Which cubic operators a lower bound can do without

Example 1: the cation CH₂BrN₂⁺ (SMILES NN=[C+]Br) with its N2–C–Br angle at 160°, in the valence orbitals of 6-31G

The cation CH₂BrN₂⁺ (SMILES NN=[C+]Br, with its heavy atoms numbered from the left), with its N2–C–Br angle set to 160°. Its nuclei are fixed at these points, in Å:
N1 0.207 2.928 0
N2 0.141 1.661 0
C 0.279 0.503 0
Br −0.12 −1.199 0
H5 0.047 3.419 0.875
H6 0.047 3.419 −0.875
We keep 22 electrons in 18 localized RHF/6-31G valence orbitals, freeze 34 core electrons and leave out everything beyond the span of the intrinsic atomic orbitals (built on a minimal ANO-RCC basis). Filled in Hartree–Fock: 1 = p(N1), 2 = σ(N1–N2), 3 = σ(N1–H5), 4 = σ(N1–H6), 5 = σ(N2–C), 6 = πz(N2–C), 7 = π(N2–C), 8 = σ(C–Br), 9 = s(Br), 10 = pz(Br), 11 = p(Br). Empty: 12 = σ*(N1–N2), 13 = σ*(N1–H5), 14 = σ*(N1–H6), 15 = σ*(N2–C), 16 = πz*(N2–C), 17 = π*(N2–C), 18 = σ*(C–Br).

H is the Hamiltonian in these orbitals, defined by its integrals rounded to doubles, and E₀ is its lowest singlet energy, in this finite basis and not the continuum. Energies are in millihartree, measured from the Hartree–Fock energy, rounded to −2719.53214 hartree. Hartree–Fock means the solution that our iterations reach, which need not be the lowest. Bounds are proved, rounding errors included, and other numbers are only computed. The bounds are rounded outwards, and the windows between them come from the printed numbers. A solve can stop short of its optimum, usually by under 0.1 millihartree, so two solves of the same program can differ slightly.

A lower bound L comes from a semidefinite program that writes H − L as a sum of squares, plus terms that vanish at this electron number and spin. The P, Q and G conditions supply the squares O†O in which O is a sum of terms a_p a_q (P), of terms a†_p a†_q (Q), or of terms a†_p a_q and a constant (G). The T2′ condition supplies (C + u)†(C + u) + (C + v)(C + v)†, whose three-body parts cancel. Here C is a sum of cubic terms a†_p a_q a_r, and u and v are sums of single annihilators. We use the doublet part of T2′, in which C has spin ½ and is a sum of terms E_pq a_r, where E_pq = a†_p↑ a_q↑ + a†_p↓ a_q↓. The dual program minimizes the energy over one- and two-electron density matrices that give the vanishing terms a zero mean and no allowed square a negative one. No real state need have these relaxed density matrices. A square's mean is a quadratic form in its coefficients, so each condition says that this form's matrix has no negative eigenvalue. To write it, we normal-order the terms with respect to Hartree–Fock, and count distinct products of spin-orbital operators as orthonormal.

An upper bound comes from a trial state, for which we try two or more choices of orbitals and starting point, suggested by a rough solve with T2′, and keep the most promising. Apart from the bound, we compute the state's second-order perturbation correction, from a random sample of its terms if there are too many to sum.

A selected-CI trial state of about 2 million determinants in localized orbitals gives E₀ ≤ −240.0, and second-order perturbation theory would lower its energy by 0.08. P, Q and G give E₀ ≥ −304.6, so the window between the bounds is 64.6 wide.

The whole T2′ matrix has rows for 18³ = 5832 index triples pqr. It gives E₀ ≥ −243.0, a window of 3.0. We now shrink it. Each round tries removing each of several sets of triples, solves again, and keeps the removal that loses least per triple. We stop after 11 rounds, or sooner if we have lost 40% of the whole matrix's gain or have fewer than four candidates.

We sort the orbitals into classes: c = 6, 7, 16, 17 (most correlated, with an occupation in the trial state more than 0.06 from Hartree–Fock's); f = 1–5, 8–11 (other filled); e = 12–15, 18 (other empty). A pattern such as e†ce stands for the terms a†_p a_q a_r with p in e, one of q and r in c and the other in e, and ∗ is any orbital.

Two measures of a set come from the present certificate, before any new solve. Its weight is its share of the squared coefficients of all the cubic terms. Its deletion cost is the mean that the squares would have at the relaxed density matrices, where they now vanish, if we just deleted those terms.

We consider the patterns with at most one ∗. A round's candidates are those that hold between 5% and 60% of the remaining triples, counting as one any that would remove the same triples. We measure them all, or a random 50 if there are more. If there are more than eight, we try the five with the lowest ratio of deletion cost to (triples removed)^1.5, and three others at random.

Round 1, with 5832 triples. We try 8 of the 23 candidates.
set | triples | weight | deletion cost
c†c∗ | 512 | 11% | 68.0
c†fe | 360 | 2.2% | 1.1
c†e∗ | 620 | 4.9% | 17.6
f†cf | 648 | 12% | 5.6
f†fe | 810 | 20% | 8.7
f†f∗ | 2187 | 57% | 23.8
f†e∗ | 1395 | 22% | 63.6
∗†fe | 1620 | 37% | 17.7
Losses (here and below, from the unrounded bounds), smallest first: c†fe 0.49, f†fe 1.6, f†cf 1.7, c†e∗ 4.9, ∗†fe 5.6, f†e∗ 7.6, f†f∗ 7.9, c†c∗ 13.8.
We remove c†fe, which leaves E₀ ≥ −243.5, a window of 3.5.

Round 2, with 5472 triples. We try 8 of the 23 candidates.
set | triples | weight | deletion cost
c†ff | 324 | 0.5% | 7.7
f†cf | 648 | 15% | 6.4
f†ff | 729 | 24% | 8.4
f†fe | 810 | 20% | 8.4
f†f∗ | 2187 | 58% | 25.0
e†e∗ | 775 | 25% | 14.2
∗†ce | 720 | 9.3% | 36.9
∗†fe | 1260 | 34% | 17.4
Losses, smallest first: f†ff 1.0, c†ff 1.4, f†fe 1.7, f†cf 2.2, ∗†fe 5.1, e†e∗ 5.4, f†f∗ 8.9, ∗†ce 9.1.
We remove f†ff, which leaves E₀ ≥ −244.6, a window of 4.6.

Round 3, with 4743 triples. We try 8 of the 23 candidates.
set | triples | weight | deletion cost
c†cf | 288 | 3.8% | 11.8
c†f∗ | 612 | 4.1% | 17.1
f†fe | 810 | 27% | 10.3
f†f∗ | 1458 | 56% | 24.9
e†cf | 360 | 0.3% | 2.9
e†c∗ | 640 | 16% | 12.5
e†fe | 450 | 2.6% | 0.83
∗†fe | 1260 | 29% | 11.3
Losses, smallest first: e†fe 0.79, e†cf 1.4, c†cf 3.7, f†fe 4.0, e†c∗ 4.8, c†f∗ 5.2, ∗†fe 7.2, f†f∗ 7.9.
We remove e†fe, which leaves E₀ ≥ −245.3, a window of 5.3.

Round 4, with 4293 triples. We try 8 of the 22 candidates.
set | triples | weight | deletion cost
c†cf | 288 | 3.4% | 10.7
c†ff | 324 | 0.3% | 4.1
f†fe | 810 | 29% | 12.7
f†f∗ | 1458 | 58% | 28.9
f†e∗ | 1395 | 31% | 69.6
e†cf | 360 | 0.3% | 2.5
∗†cf | 1296 | 33% | 28.7
∗†ff | 729 | 0.8% | 20.1
Losses, smallest first: e†cf 1.6, c†ff 1.9, c†cf 3.9, ∗†ff 5.4, f†fe 6.4, f†f∗ 10.4, ∗†cf 11.8, f†e∗ 18.8.
We remove e†cf, which leaves E₀ ≥ −246.9, a window of 6.9.

Round 5, with 3933 triples. We try 8 of the 21 candidates.
set | triples | weight | deletion cost
c†c∗ | 512 | 12% | 62.2
c†ff | 324 | 0.2% | 4.2
f†fe | 810 | 29% | 15.5
f†f∗ | 1458 | 58% | 32.3
f†e∗ | 1395 | 32% | 75.4
e†c∗ | 280 | 14% | 11.2
∗†cf | 936 | 32% | 25.1
∗†ff | 729 | 0.6% | 16.7
Losses, smallest first: c†ff 1.9, e†c∗ 3.8, ∗†ff 5.2, f†fe 6.7, ∗†cf 10.3, f†f∗ 10.6, c†c∗ 20.5, f†e∗ 22.4.
We remove c†ff, which leaves E₀ ≥ −248.8, a window of 8.8.

Round 6, with 3609 triples. We try 8 of the 18 candidates.
set | triples | weight | deletion cost
c†cf | 288 | 4.3% | 9.8
f†cf | 648 | 25% | 12.8
f†c∗ | 1152 | 29% | 42.1
f†fe | 810 | 34% | 18.6
f†f∗ | 1458 | 58% | 32.5
f†e∗ | 1395 | 37% | 79.3
∗†cf | 936 | 29% | 21.7
∗†ce | 720 | 16% | 47.5
Losses, smallest first: f†cf 4.2, c†cf 4.3, f†fe 7.5, ∗†cf 10.4, f†f∗ 12.0, ∗†ce 19.8, f†c∗ 22.2, f†e∗ 27.9.
We remove f†cf, which leaves E₀ ≥ −253.0, a window of 13.0.

Round 7, with 2961 triples. We try 8 of the 16 candidates.
set | triples | weight | deletion cost
c†cf | 288 | 7.8% | 9.3
c†e∗ | 260 | 6.3% | 19.0
f†ce | 360 | 2.8% | 20.8
f†fe | 810 | 49% | 15.5
e†ce | 200 | 3.4% | 0.96
e†c∗ | 280 | 4.8% | 2.0
e†ff | 405 | 0.5% | 9.6
e†e∗ | 325 | 19% | 5.2
Losses, smallest first: e†ce 1.4, e†c∗ 2.7, e†ff 3.8, e†e∗ 4.1, c†cf 6.2, f†fe 7.7, c†e∗ 12.0, f†ce 14.1.
We remove e†ce, which leaves E₀ ≥ −254.4, a window of 14.4.

Round 8, with 2761 triples. We try 8 of the 14 candidates.
set | triples | weight | deletion cost
c†cf | 288 | 9.5% | 9.6
c†c∗ | 512 | 23% | 57.2
f†c∗ | 504 | 7.2% | 26.8
f†fe | 810 | 50% | 15.2
f†e∗ | 1395 | 54% | 73.7
e†ff | 405 | 0.6% | 10.2
∗†cc | 288 | 13% | 40.6
∗†ce | 520 | 9.1% | 37.2
Losses, smallest first: e†ff 4.0, c†cf 6.7, f†fe 7.5, ∗†cc 16.0, f†c∗ 18.1, ∗†ce 20.1, c†c∗ 24.6, f†e∗ 31.3.
We remove f†fe, which leaves E₀ ≥ −261.9, a window of 21.9.

Round 9, with 1951 triples. We try 8 of the 15 candidates.
set | triples | weight | deletion cost
c†cf | 288 | 22% | 9.0
c†c∗ | 512 | 61% | 56.3
c†ee | 100 | 1.1% | 2.2
c†e∗ | 260 | 23% | 18.6
f†c∗ | 504 | 13% | 28.3
e†ff | 405 | 2.2% | 14.3
e†ee | 125 | 13% | 1.5
∗†cc | 288 | 28% | 40.6
Losses, smallest first: c†ee 3.4, e†ee 3.4, e†ff 5.4, c†cf 7.8, c†e∗ 16.1, ∗†cc 16.6, f†c∗ 21.8, c†c∗ 28.4.
We remove e†ff, which leaves E₀ ≥ −267.3, a window of 27.3.

Round 10, with 1546 triples. We try 8 of the 15 candidates.
set | triples | weight | deletion cost
c†cf | 288 | 17% | 7.2
c†c∗ | 512 | 51% | 53.9
c†ee | 100 | 1.2% | 2.3
f†c∗ | 504 | 11% | 26.7
e†cc | 80 | 3.2% | 0.73
e†ee | 125 | 27% | 2.5
∗†cc | 288 | 24% | 40.1
∗†ce | 520 | 24% | 37.0
Losses, smallest first: e†cc 1.2, e†ee 2.6, c†ee 3.7, c†cf 5.5, ∗†cc 16.6, f†c∗ 23.7, c†c∗ 25.7, ∗†ce 28.4.
We remove e†cc, which leaves E₀ ≥ −268.5, a window of 28.5.

Of the 61.6 that the whole matrix gains over P, Q and G, 81% of the triples keep 97%, 62% of the triples keep 91% and 25% of the triples keep 59%.

Example 2: cis-diazene with its H1–N2–N3–H4 dihedral at 20°, in def2-SVP

The definitions and methods carry over from above, with every symbol now referring to this example.

cis-diazene (H₂N₂, SMILES [H]/N=N\[H], with its heavy atoms numbered from the left), turned about its N2–N3 bond so that the dihedral H1–N2–N3–H4 is 20° (from 0°). Its nuclei are fixed at these points, in Å:
H1 1.115 −0.107 0.787
N2 0.602 0.028 −0.112
N3 −0.602 −0.028 −0.112
H4 −1.115 0.107 0.787
We keep 12 electrons in 36 localized RHF/def2-SVP orbitals, and freeze 4 core electrons. Filled in Hartree–Fock: 1 = σ(H1–N2), 2 = sp(N2), 3 = σ(N2–N3), 4 = π(N2–N3), 5 = sp(N3), 6 = σ(N3–H4). Empty: 7 = σ*(H1–N2), 8 = σ*(N2–N3), 9 = π*(N2–N3), 10 = σ*(N3–H4). Outer (empty, and beyond the valence shells): 11–14 = s, px, py, pz on H1; 15–23 = s, px, py, pz, dxy, dyz, dz², dxz, dx²−y² on N2; 24–32 = s, px, py, pz, dxy, dyz, dz², dxz, dx²−y² on N3; 33–36 = s, px, py, pz on H4.

Energies are in millihartree, measured from the Hartree–Fock energy, rounded to −109.89011 hartree.

A selected-CI trial state of about 1.7 million determinants in localized orbitals gives E₀ ≤ −354.9, and second-order perturbation theory would lower its energy by 5.0. P, Q and G give E₀ ≥ −458.2, so the window between the bounds is 103.3 wide.

The whole T2′ matrix has rows for 36³ = 46656 index triples pqr. It gives E₀ ≥ −362.5, a window of 7.6. We now shrink it.

We sort the orbitals into classes: π = 4 (filled π); Π = 9 (empty π); f = 1–3, 5, 6 (other filled); e = 7, 8, 10 (other empty valence); o = 11–36 (outer). A pattern such as o†πo stands for the terms a†_p a_q a_r with p in o, one of q and r in π and the other in o, and ∗ is any orbital.

We consider the patterns with at most one ∗.

Round 1, with 46656 triples. We try 8 of the 11 candidates.
set | triples | weight | deletion cost
e†o∗ | 3588 | 7.9% | 7.7
o†fo | 6760 | 27% | 7.2
o†f∗ | 8710 | 31% | 104
o†eo | 4056 | 13% | 1.8
o†e∗ | 5382 | 17% | 5.3
o†oo | 17576 | 15% | 2.0
∗†fo | 9360 | 36% | 22.1
∗†oo | 24336 | 16% | 24.0
Losses (here and below, from the unrounded bounds), smallest first: o†oo 0.80, o†eo 0.90, e†o∗ 1.6, o†fo 3.3, o†e∗ 3.8, ∗†oo 4.3, ∗†fo 6.8, o†f∗ 23.9.
We remove o†oo, which leaves E₀ ≥ −363.3, a window of 8.4.

Round 2, with 29080 triples. We try 8 of the 17 candidates.
set | triples | weight | deletion cost
f†oo | 3380 | 0.2% | 12.1
e†oo | 2028 | 0.3% | 0.31
o†fo | 6760 | 40% | 7.8
o†f∗ | 8710 | 44% | 105
o†eo | 4056 | 12% | 1.5
o†e∗ | 5382 | 17% | 5.0
o†o∗ | 13520 | 67% | 13.2
∗†πo | 1872 | 5.2% | 2.2
Losses, smallest first: e†oo 0.24, o†eo 0.87, ∗†πo 2.1, f†oo 3.1, o†e∗ 5.3, o†fo 6.3, o†o∗ 10.1, o†f∗ 32.7.
We remove e†oo, which leaves E₀ ≥ −363.5, a window of 8.6.

Round 3, with 27052 triples. We try 8 of the 16 candidates.
set | triples | weight | deletion cost
o†Π∗ | 1846 | 13% | 5.8
o†fo | 6760 | 41% | 7.8
o†eo | 4056 | 11% | 1.3
o†e∗ | 5382 | 17% | 5.1
o†o∗ | 13520 | 67% | 13.0
∗†πo | 1872 | 5.3% | 2.1
∗†fo | 9360 | 48% | 14.6
∗†oo | 4732 | 0.3% | 14.0
Losses, smallest first: o†eo 0.82, ∗†πo 2.0, ∗†oo 3.3, o†fo 6.4, o†e∗ 6.4, o†Π∗ 8.4, ∗†fo 9.6, o†o∗ 10.2.
We remove o†eo, which leaves E₀ ≥ −364.3, a window of 9.4.

Round 4, with 22996 triples. We try 8 of the 20 candidates.
set | triples | weight | deletion cost
f†fo | 1300 | 0.4% | 0.58
f†f∗ | 1675 | 8.2% | 13.0
f†o∗ | 5980 | 0.9% | 24.3
o†πo | 1352 | 5.3% | 1.1
o†fo | 6760 | 49% | 8.9
o†f∗ | 8710 | 54% | 104
o†o∗ | 9464 | 65% | 12.8
∗†fo | 9360 | 58% | 16.1
Losses, smallest first: f†fo 0.64, o†πo 1.5, o†fo 6.7, f†o∗ 8.1, o†o∗ 9.4, f†f∗ 9.7, ∗†fo 10.6, o†f∗ 37.1.
We remove f†fo, which leaves E₀ ≥ −365.0, a window of 10.1.

Round 5, with 21696 triples. We try 8 of the 18 candidates.
set | triples | weight | deletion cost
o†πo | 1352 | 5.5% | 1.3
o†fo | 6760 | 52% | 10.0
o†e∗ | 1326 | 4.8% | 3.6
o†o∗ | 9464 | 67% | 13.9
∗†πo | 1872 | 6.3% | 2.5
∗†Πo | 1872 | 10% | 9.4
∗†fo | 8060 | 59% | 16.4
∗†oo | 4732 | 0.2% | 12.2
Losses, smallest first: o†πo 1.5, ∗†πo 2.3, ∗†Πo 3.7, ∗†oo 4.1, o†e∗ 5.9, o†fo 8.0, ∗†fo 10.0, o†o∗ 10.8.
We remove ∗†oo, which leaves E₀ ≥ −369.0, a window of 14.1.

Round 6, with 16964 triples. We try 8 of the 18 candidates.
set | triples | weight | deletion cost
e†f∗ | 1005 | 9.7% | 61.7
o†πo | 1352 | 8.0% | 2.4
o†Πo | 1352 | 7.0% | 1.6
o†fo | 6760 | 55% | 12.8
o†f∗ | 8710 | 59% | 109
o†o∗ | 9464 | 70% | 18.3
∗†Πo | 1872 | 7.3% | 5.8
∗†fo | 8060 | 63% | 21.6
Losses, smallest first: o†Πo 1.1, o†πo 2.3, ∗†Πo 3.1, o†fo 11.8, ∗†fo 15.5, o†o∗ 16.4, e†f∗ 24.1, o†f∗ 54.4.
We remove o†Πo, which leaves E₀ ≥ −370.1, a window of 15.2.

Round 7, with 15612 triples. We try 8 of the 15 candidates.
set | triples | weight | deletion cost
f†e∗ | 1035 | 0.9% | 16.1
e†f∗ | 1005 | 10% | 62.6
o†πo | 1352 | 10% | 2.9
o†fo | 6760 | 58% | 13.0
o†o∗ | 8112 | 68% | 17.4
∗†πo | 1872 | 11% | 5.2
∗†fo | 8060 | 67% | 21.4
∗†eo | 1560 | 0.3% | 5.4
Losses, smallest first: o†πo 2.2, ∗†eo 2.5, ∗†πo 3.3, f†e∗ 5.8, o†fo 11.7, o†o∗ 15.3, ∗†fo 15.8, e†f∗ 24.4.
We remove ∗†eo, which leaves E₀ ≥ −372.7, a window of 17.8.

Round 8, with 14052 triples. We try 8 of the 13 candidates.
set | triples | weight | deletion cost
e†f∗ | 1005 | 11% | 67.2
o†πo | 1352 | 11% | 2.7
o†π∗ | 1846 | 12% | 35.0
o†fo | 6760 | 55% | 11.8
o†e∗ | 1326 | 5.9% | 5.7
o†o∗ | 8112 | 66% | 16.0
∗†πo | 1872 | 12% | 4.9
∗†fo | 8060 | 64% | 19.7
Losses, smallest first: o†πo 2.4, ∗†πo 3.5, o†e∗ 7.5, o†fo 11.8, o†o∗ 15.4, ∗†fo 17.1, o†π∗ 28.9, e†f∗ 31.5.
We remove o†fo, which leaves E₀ ≥ −384.5, a window of 29.6.

Round 9, with 7292 triples. We try 8 of the 17 candidates.
set | triples | weight | deletion cost
e†f∗ | 1005 | 21% | 60.7
o†πo | 1352 | 33% | 4.4
o†π∗ | 1846 | 36% | 38.4
o†fe | 780 | 5.2% | 2.8
o†e∗ | 1326 | 9.4% | 4.5
∗†πo | 1872 | 36% | 6.6
∗†fe | 1080 | 12% | 9.5
∗†fo | 1300 | 19% | 5.6
Losses, smallest first: o†πo 3.6, ∗†πo 4.9, ∗†fo 5.3, o†fe 7.1, o†e∗ 8.8, ∗†fe 12.0, e†f∗ 33.5, o†π∗ 33.7.
We remove ∗†πo, which leaves E₀ ≥ −389.3, a window of 34.4.

Round 10, with 5420 triples. We try 8 of the 22 candidates.
set | triples | weight | deletion cost
π†f∗ | 335 | 3.1% | 2.7
π†o∗ | 312 | 0.6% | 1.1
e†o∗ | 936 | 28% | 6.0
o†ff | 650 | 3.1% | 64.5
o†fe | 780 | 8.3% | 2.6
o†e∗ | 1326 | 15% | 4.0
∗†fe | 1080 | 20% | 9.7
∗†fo | 1300 | 36% | 7.5
Losses, smallest first: π†o∗ 1.1, π†f∗ 3.8, e†o∗ 6.3, o†fe 7.1, ∗†fo 7.4, o†e∗ 8.8, ∗†fe 12.4, o†ff 41.4.
We remove π†o∗, which leaves E₀ ≥ −390.4, a window of 35.5.

Round 11, with 5108 triples. We try 8 of the 24 candidates.
set | triples | weight | deletion cost
Π†fo | 260 | 7.3% | 1.4
f†f∗ | 375 | 23% | 13.4
e†fo | 780 | 27% | 5.6
e†o∗ | 936 | 28% | 5.7
o†fe | 780 | 8.4% | 2.7
o†e∗ | 1326 | 15% | 4.1
∗†Πo | 468 | 0.7% | 2.0
∗†fo | 1040 | 35% | 7.0
Losses, smallest first: Π†fo 1.4, ∗†Πo 2.0, e†fo 6.2, e†o∗ 6.4, o†fe 7.1, ∗†fo 7.3, o†e∗ 9.0, f†f∗ 15.6.
We remove ∗†Πo, which leaves E₀ ≥ −392.4, a window of 37.5.

Of the 95.7 that the whole matrix gains over P, Q and G, 47% of the triples keep 97%, 30% of the triples keep 89% and 9.9% of the triples keep 69%.